A particle in a polyiamond of 29 triangles

·· ·· ▲A ·· ·· ·· ·· ·· ·· ··
·· ▲B ▼C ▲D ▼E ▲F ·· ·· ·· ··
·· ▼G ▲H ▼I ▲J ▼K ▲L ▼M ·· ··
▼N ▲O ▼P ▲Q ▼R ▲S ▼T ▲U ▼V ▲W
·· ·· ·· ▼X ·· ▼Y ▲Z ▼a ▲b ▼c

These equilateral triangles of side 1 are joined along their common edges. Bound the lowest eigenvalue λ₁ of the continuum −∇² with hard walls. How fast do the bounds converge?

Bounds are rounded outwards (lower ones down, upper ones up), and the tabulated levels μ are rounded down. Gaps and errors come from the printed numbers.

The area is 29√3/4, so Faber–Krahn gives λ₁ ≥ 1.446. Along the three lattice directions, chord lengths ℓ are at most (5, 5, 3) in R and S; (5, 4, 3) in I, J and T; (4, 4, 3) in K and L. Each chord costs at least π²/ℓ², |∇ψ|² is 2/3 of the three squared derivatives' sum, and no triangle, listed or not, has a smaller Σ1/ℓ² than the first, so λ₁ ≥ (2π²/3)(1/25 + 1/25 + 1/9) ≥ 1.257.

Crouzeix–Raviart functions are linear on each triangle and match only at edge midpoints. Their lowest level μ obeys μu = 16u − 4s, where s sums u over the other edges of an edge's two triangles. By Collatz–Wielandt, the largest s/u for any positive u on the 34 inner edges bounds μ from below:

edge | u | s | s/u ≤
AC | 17 | 21 + 39 = 60 | 3.530
BC | 21 | 17 + 18 + 39 = 74 | 3.524
BG | 18 | 21 + 41 = 62 | 3.445
CD | 39 | 17 + 21 + 36 + 65 = 139 | 3.565
DE | 36 | 39 + 65 + 24 = 128 | 3.556
DI | 65 | 39 + 36 + 70 + 86 = 231 | 3.554
EF | 24 | 36 + 48 = 84 | 3.500
FK | 48 | 24 + 81 + 64 = 169 | 3.521
GH | 41 | 18 + 70 + 57 = 145 | 3.537
HI | 70 | 65 + 41 + 57 + 86 = 249 | 3.558
HP | 57 | 41 + 70 + 35 + 57 = 203 | 3.562
IJ | 86 | 65 + 70 + 81 + 90 = 306 | 3.559
JK | 81 | 48 + 86 + 90 + 64 = 288 | 3.556
JR | 90 | 86 + 81 + 74 + 79 = 320 | 3.556
KL | 64 | 48 + 81 + 36 + 63 = 228 | 3.563
LM | 36 | 64 + 63 = 127 | 3.528
LT | 63 | 64 + 36 + 69 + 55 = 224 | 3.556
NO | 10 | 35 | 3.500
OP | 35 | 57 + 10 + 57 = 124 | 3.543
PQ | 57 | 57 + 35 + 74 + 37 = 203 | 3.562
QR | 74 | 90 + 57 + 37 + 79 = 263 | 3.555
QX | 37 | 57 + 74 = 131 | 3.541
RS | 79 | 90 + 74 + 69 + 47 = 280 | 3.545
ST | 69 | 63 + 79 + 47 + 55 = 244 | 3.537
SY | 47 | 79 + 69 + 19 = 167 | 3.554
TU | 55 | 63 + 69 + 28 + 34 = 194 | 3.528
UV | 28 | 55 + 34 + 10 = 99 | 3.536
Ua | 34 | 55 + 28 + 20 + 18 = 121 | 3.559
VW | 10 | 28 + 5 = 33 | 3.300
Wc | 5 | 10 + 7 = 17 | 3.400
YZ | 19 | 47 + 20 = 67 | 3.527
Za | 20 | 34 + 19 + 18 = 71 | 3.550
ab | 18 | 34 + 20 + 7 = 61 | 3.389
bc | 7 | 5 + 18 = 23 | 3.286

So μ ≥ 16 − 4×139/39 = 68/39, from CD. Liu's bound 1/λ₁ ≤ 1/μ + (0.1893h)² allows for what such functions miss on triangles of side h. With h = 1 it gives λ₁ ≥ 1.641. From above, take a continuous piecewise linear ψ with these values on the lattice with h = 1/2, where dots lie on the wall:

             ·
           ·   ·
         ·   3   ·   ·   ·
       ·   6   9   9   7   ·
     ·   5  12  16  16  10   ·   ·   ·
       ·   9  17  20  18  11   4   ·
 ·   ·   ·  11  17  19  16  10   ·   ·   ·
   ·   1   4  10  12  13  12   8   3   1   ·
     ·   ·   ·   4   ·   7   8   6   3   1   ·
               ·   ·   ·   4   4   3   1   ·
                 ·       ·   ·   ·   ·   ·

With Σψ² = 4260 and Σψψ′ = 10909 over neighbouring pairs, λ₁ ≤ 32(12780 − 10909)/(12780 + 10909) ≤ 2.528. On finer meshes, the same two methods give:

h | edges | μ | lower | upper | gap/upper | time
1/2 | 155 | 2.0756 | 2.0377 | 2.5177 | 19% | 10 ms
1/4 | 658 | 2.1865 | 2.1758 | 2.3512 | 7.5% | 30 ms
1/8 | 2708 | 2.230799 | 2.22801 | 2.29510 | 2.9% | 70 ms
1/16 | 10984 | 2.248638 | 2.24793 | 2.27456 | 1.2% | 0.7 s (also bounding λ₂ to λ₅)

Given λ₂ ≥ 3.89 from the last mesh, Lehmann–Goerisch with 2877 quartic functions narrows this to 2.26107 ≤ λ₁ ≤ 2.26122.

Against λ₁ ≈ 2.26115, halving h divides the lower bound's error by 2.62, 2.58 and 2.51 in turn, and the upper bound's by 2.85, 2.65 and 2.53. The widest corners are 300°, where ψ grows as r^(3/5), so the factor should tend to 2^(6/5) = 2.30 rather than 4.